The saturation field of the spin-½ Heisenberg comb on a J₁–J₂ backbone

Each cell n ∈ ℤ has spins aₙ and bₙ of length ½ (ħ = 1), and

H = H₀ − h Sᶻ_total, with H₀ = Σₙ [−aₙ·aₙ₊₁ + 0.5 (aₙ·bₙ + aₙ·aₙ₊₂)].

Bracket h_sat, the least h at which the polarized state is a ground state.

Bounds and percentage ranges are rounded outwards (lower ends down, upper ends up), but values after ≈ are rounded to the nearest. Excesses come from the printed numbers.

The polarized state has ⟨H₀⟩ = −1/4 + 2 × 0.5 × 1/4 = 0 per cell. A magnon (one spin lowered by a step) of momentum k costs an eigenvalue of h + T, where the Hermitian matrix T has

T_aa = 0.25 − cos k + 0.5 cos 2k, T_bb = −0.25, T_ab = 0.25.

With u = cos k, det(h + T) = h² + u²h − uh − 0.5h − 0.25u² + 0.25u. This is h(h − 0.5) at k = 0 and h² + 1.5h − 0.5 at k = π. Over all k, the largest root in h occurs at cos k = 1/2. Below it a magnon lowers the energy, so h_sat ≥ h₁ = (3 + √5)/8 ≈ 0.65451.

For each spin let ν = ½ − Sᶻ and β = S⁺. Then, summing the quadratic form over sites, H = const + β†(h + T)β + V, with

V = Σₙ [−ν(aₙ)ν(aₙ₊₁) + 0.5 [ν(aₙ)ν(bₙ) + ν(aₙ)ν(aₙ₊₂)]].

Magnons attract through ν(aₙ)ν(aₙ₊₁), so h₁ might not suffice.

N magnons that change H₀ by E prove h_sat ≥ −E/N. On Bloch sums of the magnon pairs a₁a₂, a₁b₂, a₁a₄ and b₁a₂ with momentum π, H₀ changes by [[−1, 0.25, 0.5, 0.25], [0.25, 0, 0, −0.25], [0.5, 0, 0.5, 0], [0.25, −0.25, 0, 0]], with lowest level at most −1.2648, so h_sat ≥ 0.6324, not yet above h₁. Each row below limits the span from the first magnon to the last, in sites ordered a₁, b₁, a₂, …, which cramps the larger N.

N | greatest span | states | momentum | mean span | h_sat ≥ | above h₁?
2 | 48 | 96 | π | 2.6 | 0.6718 | yes
3 | 24 | 552 | 0.8π | 12.0 | 0.6607 | yes
4 | 16 | 1120 | 0 | 11.6 | 0.6361 | no
5 | 12 | 990 | 0 | 9.4 | 0.5526 | no
6 | 12 | 1584 | 0 | 10.3 | 0.5080 | no

The two magnons favour a₁a₂ (67%), a₁b₂ (8.1%) and b₁a₂ (8.1%), with the rest spread over other configurations.

From above, H is the sum of the translates of

K = −(1/2) (a₁·a₂ + a₂·a₃) + (1/4) (a₁·b₁ + a₂·b₂) + (1/2) a₁·a₃ − h[(1/3) (aᶻ₁ + aᶻ₂ + aᶻ₃) + (1/2) (bᶻ₁ + bᶻ₂)],

whose polarized state lies below all its states with 1, 2, 3 and 4 magnons beyond h ≈ 1.0552, 0.812, 0.501 and 0.226 respectively (no larger number needs more than the highest of these), so h_sat ≤ 1.056. Longer runs of sites, and added terms that cancel between translates, give these upper bounds:

best cluster tried of each length | equal shares | best terms added | excess over 0.6718 | time
a₁…a₃ | 1.056 | 0.834 | 24% | 0.04 s
a₁…b₃ | 1.076 | 0.812 | 21% | 0.06 s
a₁…a₄ | 0.885 | 0.812 | 21% | 0.09 s
a₁…b₄ | 0.863 | 0.812 | 21% | 0.2 s
a₁…a₅ | 0.860 | 0.726 | 8.1% | 2 s

So 0.6718 ≤ h_sat ≤ 0.726, which exceeds h₁ by 2.6 to 11.0%. The lower bound comes from the row with N = 2 and greatest span 48, and the upper from the row a₁…a₅, by separate certificates that are not printed.

With coupling g on aₙ·bₙ + aₙ·aₙ₊₂, and 2, 3 and 4 magnons kept within spans of only 32, 16 and 10 sites, which can understate or hide their binding:

g | h₁ | reached at | from 2 to 4 magnons | best upper bound on a₁…b₄
0.25 | 0.25 | k = 0 | not needed | 0.2501
0.75 | (17 + √145)/24 ≈ 1.2101 | cos k = 1/3 | 1.2769 (N = 2) | 1.4656
1 | (17 + √145)/16 ≈ 1.8151 | cos k = 1/4 | 1.8973 (N = 2) | 2.1199
1.5 | (43 + √949)/24 ≈ 3.0752 | cos k = 1/6 | 3.1598 (N = 2) | 3.4288
2 | (81 + 5√137)/32 ≈ 4.3601 | cos k = 1/8 | 4.4378 (N = 2) | 4.7377